Weighted Anderson clusters for a spin-½ Heisenberg strip with three sites, one hexagon and one octagon per cell

Each cell n ∈ ℤ has spins aₙ, bₙ and cₙ of length ½ (ħ = 1), and

H = Σₙ [aₙ·bₙ + cₙ·aₙ₊₂ + aₙ·aₙ₊₁ + bₙ·cₙ₊₁].

Bound the ground-state energy per cell, e, by sharing each coupling among its copies in a finite cluster, equally and then optimally.

Gaps and percentage ranges come from the printed, rounded bounds, and the ranges are rounded outwards (lower ends down, upper ends up).

If the translates of K add up to H, then e is at least K's lowest level. All bounds are verified and rounded outwards. On the consecutive sites b₁, c₁, a₂, b₂, c₂, a₃ (written b₁…a₃), equal shares give

K = a₂·b₂ + c₁·a₃ + a₂·a₃ + b₁·c₂.

The sectors of K begin at −(3 + √3)/2 ≈ −2.36603 for total spin 0 (5 multiplets), −1.707 for 1 (9), −0.707 for 2 (5) and 1 for 3 (1). So e ≥ −2.367.

On a₁…a₃, equal shares give

K = (1/2) (a₁·b₁ + a₂·b₂ + a₁·a₂ + a₂·a₃) + c₁·a₃ + b₁·c₂.

The sectors of K begin at −2.079 for total spin ½ (14 multiplets), −1.445 for 3/2 (14), −0.270 for 5/2 (6) and 1 for 7/2 (1). So e ≥ −2.079.

The lowest multiplet has ⟨a₁·b₁⟩ = −0.20 and ⟨a₂·b₂⟩ = −0.51; ⟨a₁·a₂⟩ = −0.45 and ⟨a₂·a₃⟩ = −0.14. To first order, moving part of a positive coupling to a copy with a higher mean raises the level. Optimizing and rounding gives

K = 0.75 a₁·b₁ + 0.25 a₂·b₂ + c₁·a₃ + 0.25 a₁·a₂ + 0.75 a₂·a₃ + b₁·c₂.

The sectors of K begin at −1.973 for total spin ½, −1.699 for 3/2, −0.374 for 5/2 and 1 for 7/2. So e ≥ −1.973.

Matrix-product states of bond dimension χ give e ≤ −1.188 (χ = 2), −1.357 (χ = 4), −1.489 (χ = 8), −1.506 (χ = 16), −1.513 (χ = 32) and −1.514 (χ = 48). For 11 of the 23 clusters tried, picked by their results, the table has the lower bound with equal shares, that level's total spin, and the bound with optimized shares. A gap is the distance to −1.514 as a fraction of |e| ≈ 1.514.

cluster | spins | states | equal shares | total spin | gap | optimized | gap | time
b₁…a₃ | 6 | 64 | −2.367 | 0 | 56% | −2.367 | 56% | 0.01 s
c₁…c₃ | 7 | 128 | −1.872 | degenerate | 24% | −1.868 | 23% | 0.02 s
c₁…a₄ | 8 | 256 | −1.847 | 1 | 22% | −1.778 | 17% | 0.09 s
b₁…a₄ | 9 | 512 | −1.691 | 3/2 | 12% | −1.691 | 12% | 0.05 s
a₁…a₄ | 10 | 1024 | −1.740 | 1 | 15% | −1.672 | 10% | 0.2 s
b₁…b₄ | 10 | 1024 | −1.733 | 1 | 14% | −1.686 | 11% | 0.2 s
c₁…c₄ | 10 | 1024 | −1.819 | 0 | 20% | −1.748 | 15% | 0.2 s
c₁…a₅ | 11 | 2048 | −1.721 | ½ | 14% | −1.660 | 9.6% | 0.3 s
a₁…c₄ | 12 | 4096 | −1.804 | 0 | 19% | −1.649 | 8.9% | 0.5 s
a₁…a₅ | 13 | 8192 | −1.705 | ½ | 13% | −1.613 | 6.5% | 1 s
c₁…a₆ | 14 | 16384 | −1.661 | 1 | 9.7% | −1.598 | 5.5% | 3 s

So −1.598 ≤ e ≤ −1.514. The lower bound comes from the row c₁…a₆, whose shares are listed below. Optimized, c₁…a₅ already beats the −1.661 of 14 spins with equal shares. On c₁…a₅ optimizing gains 0.061. With the rest kept equal, reweighting aₙ·bₙ alone recovers 60% of the unrounded gain; cₙ·aₙ₊₂ alone, 10%; aₙ·aₙ₊₁ alone, 7%; bₙ·cₙ₊₁ alone, 59% (separate gains need not add up).

On c₁…a₆, the rounded shares below, listed from left to right, prove e ≥ −1.598. At the optimum, some state of the lowest level gives all copies of a term one mean. The means are uncertified.

term | copies' means at equal shares | new shares | common mean at the optimum | trial state
aₙ·bₙ | −0.38, −0.27, −0.19, −0.47 | 0.2, 0.37, 0.22, 0.21 | −0.355 | −0.330
cₙ·aₙ₊₂ | −0.47, −0.58, −0.27, −0.38 | 0.18, 0.12, 0.49, 0.21 | −0.372 | −0.330
aₙ·aₙ₊₁ | −0.36, −0.23, −0.23, −0.36 | 0.17, 0.29, 0.33, 0.21 | −0.317 | −0.307
bₙ·cₙ₊₁ | −0.56, −0.56, −0.71 | 0.48, 0.41, 0.11 | −0.554 | −0.547

The classical energy is −1, so fluctuations deepen it by 51.4 to 59.8%. Linear spin-wave theory gives −1.4515, above [−1.598, −1.514].

With coupling J on bₙ·cₙ₊₁, the cluster a₁…a₃ has these rounded best shares. The upper bounds use χ ≤ 16.

J | equal-share bound | shares of aₙ·bₙ | aₙ·aₙ₊₁ | e ≥ | e ≤
0.25 | −1.631 | 0.6, 0.4 | 0.4, 0.6 | −1.621 | −1.184
0.5 | −1.748 | 0.75, 0.25 | 0.25, 0.75 | −1.710 | −1.268
1.5 | −2.439 | 1, 0 | 0, 1 | −2.287 | −1.802
2 | −2.807 | 1, 0 | 0, 1 | −2.617 | −2.128